Charge transfer with four strictly correlated electrons on 9 sites of a square lattice

A finite lattice model has four electrons, at most one per site. The sites are A (1,0), B (2,0), C (0,1), D (1,1), E (2,1), F (0,2), G (1,2), H (2,2), J (3,2):

    A B
  C D E
  F G H J

The gate-screened pair energy 200(1/r − 1/√(r² + 4)) is rounded to w = 111, 60, 29, 23, 13, 11, 10 at squared distances r² = 1, 2, 4, 5, 8, 9, 10. For 0 ≤ x ≤ 0.5 the mean occupations are ρ = A 0.4, B 0.5, C 0.1 + x, D 0.5, E 1 − x, F 0.1 + x, G 0.5 − x, H 0.6 − x, J 0.3 + x. A plan is a mixture of configurations (lists of occupied sites) with these means, and V(x) is the least mean repulsion of any plan.

The pair energies are
    B  C   D   E   F   G   H   J
A 111 60 111  60  23  29  23  13
B     23  60 111  13  23  29  23
C        111  29 111  60  23  10
D            111  60 111  60  23
E                 23  60 111  60
F                    111  29  11
G                        111  29
H                            111

Lower bounds. For a potential u on the sites, let c be the least of repulsion minus summed u over the 126 configurations. Averaging over a plan gives V(x) ≥ c + Σ u_i ρ_i(x), a line of slope u_C + u_F + u_J − u_E − u_G − u_H. Each u below is optimal at the stated x, and a configuration that attains c is in brackets.
1. At x = 0, u = (68, 88, 37, 193, 231, 0, 125, 145, 2) has c = 306 − 481 = −175 (ACEH) and Σuρ = 552.5 − 462x, so V ≥ 377.5 − 462x.
2. At x = 0.5, u = (62, 66, 129, 173, 164, 74, 66, 61, 0) has c = 306 − 429 = −123 (ACEF) and Σuρ = 398.2 − 88x, so V ≥ 275.2 − 88x.
3. Lines 1 and 2 cross at x ≈ 0.27, where u = (80, 100, 55, 191, 211, 0, 74, 94, 20) has c = 306 − 440 = −134 (ACEH) and Σuρ = 493.4 − 304x, so V ≥ 359.4 − 304x.
4. Lines 1 and 3 cross at x ≈ 0.11, where u = (80, 100, 55, 211, 231, 0, 94, 114, 20) has c = 306 − 480 = −174 (ACEH) and Σuρ = 545.4 − 364x, so V ≥ 371.4 − 364x.
5. Lines 2 and 3 cross at x ≈ 0.39, where u = (76, 100, 55, 187, 198, 0, 74, 85, 24) has c = 232 − 353 = −121 (ACEJ) and Σuρ = 472.6 − 278x, so V ≥ 351.6 − 278x.
6. Lines 1 and 4 cross at x ≈ 0.06, where u = (68, 88, 51, 207, 231, 0, 102, 122, 16) has c = 306 − 472 = −166 (ACEH) and Σuρ = 539.8 − 388x, so V ≥ 373.8 − 388x.
7. Lines 2 and 5 cross at x ≈ 0.40, where u = (58, 66, 125, 169, 164, 70, 66, 61, 0) has c = 298 − 413 = −115 (ACEG) and Σuρ = 393.8 − 96x, so V ≥ 278.8 − 96x.

Upper bounds. At both ends, and wherever the highest line changes, a plan attains it:
x = 0: 0.4 BDEH + 0.3 AEGJ + 0.1 AEGH + 0.1 BCEG + 0.1 DEFH costs 0.4·482 + 0.3·251 + 0.1·394 + 0.1·306 + 0.1·394 = 377.5.
Lines 1 and 6, x = 3.7/74 = 0.05: 0.35 AEGJ + 0.35 BDEH + 0.1 BCEG + 0.1 DEFH + 0.05 ACEH + 0.05 BDFH costs 0.35·251 + 0.35·482 + 0.1·306 + 0.1·394 + 0.05·306 + 0.05·251 = 354.4.
Lines 6 and 4, x = 2.4/24 = 0.1: 0.3 AEGJ + 0.3 BDEH + 0.1 ACEH + 0.1 BCEG + 0.1 BDFH + 0.1 DEFJ costs 0.3·251 + 0.3·482 + 0.1·306 + 0.1·306 + 0.1·251 + 0.1·288 = 335.
Lines 4 and 3, x = 12/60 = 0.2: 0.2 ACEH + 0.2 AEGJ + 0.2 BDEJ + 0.2 BDFH + 0.1 BCEG + 0.1 DEFJ costs 0.2·306 + 0.2·251 + 0.2·388 + 0.2·251 + 0.1·306 + 0.1·288 = 298.6.
Lines 3 and 5, x = 7.8/26 = 0.3: 0.3 ACEJ + 0.3 BDFH + 0.1 AEGJ + 0.1 BCEG + 0.1 BDEJ + 0.1 DEFJ costs 0.3·232 + 0.3·251 + 0.1·251 + 0.1·306 + 0.1·388 + 0.1·288 = 268.2.
Lines 5 and 7, x = 72.8/182 = 0.4: 0.4 ACEJ + 0.2 BDFH + 0.2 BDFJ + 0.1 BCEG + 0.1 DEFJ costs 0.4·232 + 0.2·251 + 0.2·190 + 0.1·306 + 0.1·288 = 240.4.
Lines 7 and 2, x = 3.6/8 = 0.45: 0.35 ACEJ + 0.3 BDFJ + 0.1 BDFH + 0.05 ACEG + 0.05 BCDH + 0.05 BCEF + 0.05 CEFJ + 0.05 DEFJ costs 0.35·232 + 0.3·190 + 0.1·251 + 0.05·298 + 0.05·306 + 0.05·310 + 0.05·244 + 0.05·288 = 235.6.
x = 0.5: 0.4 BDFJ + 0.3 ACEJ + 0.1 ACEF + 0.1 BCDH + 0.1 CEFJ costs 0.4·190 + 0.3·232 + 0.1·306 + 0.1·306 + 0.1·244 = 231.2.
Mixing neighbouring plans attains it in between, so V is exact throughout. Its greatest sag below its end-to-end chord is 21.52, and relative to that the largest gap was 117% with 2 lines, 24% with 3, 11% with 4, 4.2% with 5 and 1.8% with 6.

At a kink two potentials are optimal, so their difference stops a combination of counts n from fluctuating:
x | slope | in every optimal plan
0.05 | −462 → −388 | 14n(CDJ) − 23n(GH) = −9
0.1 | −388 → −364 | 2n(AB) − n(EF) − 3n(GH) = −2, and also n(EFGH) = 2
0.2 | −364 → −304 | n(DEGH) = 2
0.3 | −304 → −278 | 4n(J) − 4n(AD) − 9n(H) − 13n(E) = −13, and also n(EH) = 1
0.4 | −278 → −96 | 52n(CF) + 13n(G) + 8n(AD) + 5n(HJ) = 65, and also n(CF) = 1
0.45 | −96 → −88 | n(ACDF) = 2
For any bias b between −278 and −96, V(x) − bx is least at x = 0.4.